Temple and Schur bounds for Mn₄ as a butterfly

Sites 1, 2 are Mn⁴⁺ (s = 3/2); sites 3, 4 are Mn³⁺ (s = 2). H = Σ J Sᵢ·Sⱼ over 5 bonds (model values, cm⁻¹):
J = 60 on 1–3, 2–4
J = −12 on 2–3
J = 10 on 1–2
J = −10 on 1–4
Bound E(S), the lowest energy of total spin S, and find the ground state's spin.

Bounds are rounded outwards (lower ones down, upper ones up), and the terms of Schur's sum are rounded up. Errors and differences come from the printed numbers.

With S(…) summing spins, H is H₀ = 60 S₁·S₃ + 60 S₂·S₄ plus V = 10 S₁·S₂ − 10 S₁·S₄ − 12 S₂·S₃. If S(1,3) and S(2,4) have spins a and b, H₀ has Kambe's levels ε = 30 a(a+1) + 30 b(b+1) − 585. Piece by piece,
  10 S₁·S₂ ≥ −10×(3/2)×(3/2 + 1) = −37.5
  −10 S₁·S₄ ≥ −10×(3/2)×2 = −30
  −12 S₂·S₃ ≥ −12×(3/2)×2 = −36
So V ≥ −37.5 − 30 − 36 = −103.5.

By Weyl, a sector's nth level is at least its nth ε − 103.5; ρ is this bound for n = 2. Its first Kambe state has ⟨H⟩ = η ≥ E, where each bond of V adds J × projection factors × the dot product of the groups it joins. V's squared elements w to other states follow from 6j symbols, and only nonzero ones are listed. Temple gives E ≥ η − Σw/(ρ − η) if η < ρ. The Schur complement gives E ≥ L if L < ρ and Σ w/(ε − 103.5 − L) ≤ η − L.

S = 0, 4 multiplets: (a, b) = (1/2, 1/2) at ε = −540, (3/2, 3/2) at −360, (5/2, 5/2) at −60, (7/2, 7/2) at 360.
  η = −540 + 10×(−1)×(−1)×(−3/4) − 10×(−1)×2×(−3/4) − 12×(−1)×2×(−3/4) = −580.5, and ρ = −463.5.
  To (3/2, 3/2) at −360: w = (10 + 10 + 12)²×9/2 = 4608
  Temple: E ≥ −580.5 − 4608/117 ≥ −619.9.
  Schur: L = −611.7 works, as 4608/148.2 ≤ 31.1 ≤ 31.2.

S = 1, 10 multiplets: (a, b) = (1/2, 1/2) at ε = −540, (1/2, 3/2) at −450, (3/2, 1/2) at −450, (3/2, 3/2) at −360, …
  η = −540 + 10×(−1)×(−1)×(1/4) − 10×(−1)×2×(1/4) − 12×(−1)×2×(1/4) = −526.5, and ρ = −553.5.
  To (1/2, 3/2) at −450: w = (10 + 10 + 2×12)²×1 = 1936
  To (3/2, 1/2) at −450: w = (10 + 2×10 + 12)²×1 = 1764
  To (3/2, 3/2) at −360: w = (10 + 10 + 12)²×5/2 = 2560
  Temple fails, as η ≥ ρ.
  Schur: L = −609.8 works, as 1936/56.3 + 1764/56.3 + 2560/146.3 ≤ 34.39 + 31.34 + 17.5 = 83.23 ≤ 83.3.

S = 2, 13 multiplets: (a, b) = (1/2, 3/2) at ε = −450, (3/2, 1/2) at −450, (3/2, 3/2) at −360, (1/2, 5/2) at −300, …
  η = −450 + 10×(−1)×(1/5)×(3/4) − 10×(−1)×(4/5)×(3/4) − 12×(1/5)×2×(3/4) = −449.1. The lowest ε is degenerate, so Weyl's E ≥ −553.5 stands.

Diagonalization certifies −599.2558 ≤ E(0) ≤ −599.2557. Errors from that upper end, relative to η − E ≈ −580.5 + 599.2557 = 18.7557, with Schur and Ritz keeping the lowest Kambe states exactly:
  Weyl: ≥ −643.5 (236%)
  Temple: ≥ −619.9 (110%)
  1 state: ≥ −611.7 (66%), ≤ −580.5 (100%)
  2 states: ≥ −599.38 (0.66%), ≤ −598.88 (2.0%)
  3 states: ≥ −599.2559 (<0.01%), ≤ −599.2551 (<0.01%)
Second-order perturbation theory, −580.5 − 4608/180 ≈ −606.1, is too low by 36% of η − E.

For other spins Weyl gives E(3) ≥ −463.5 from (3/2, 3/2), E(4) ≥ −313.5 from (3/2, 5/2), E(5) ≥ −163.5 from (5/2, 5/2), and no less for the rest. That leaves S = 0 and 1 open. With every sector diagonalized, E(0) ≤ −599.2557 and any other spin has E ≥ −574.08, so 0 is lowest, by at least 25.1757 cm⁻¹.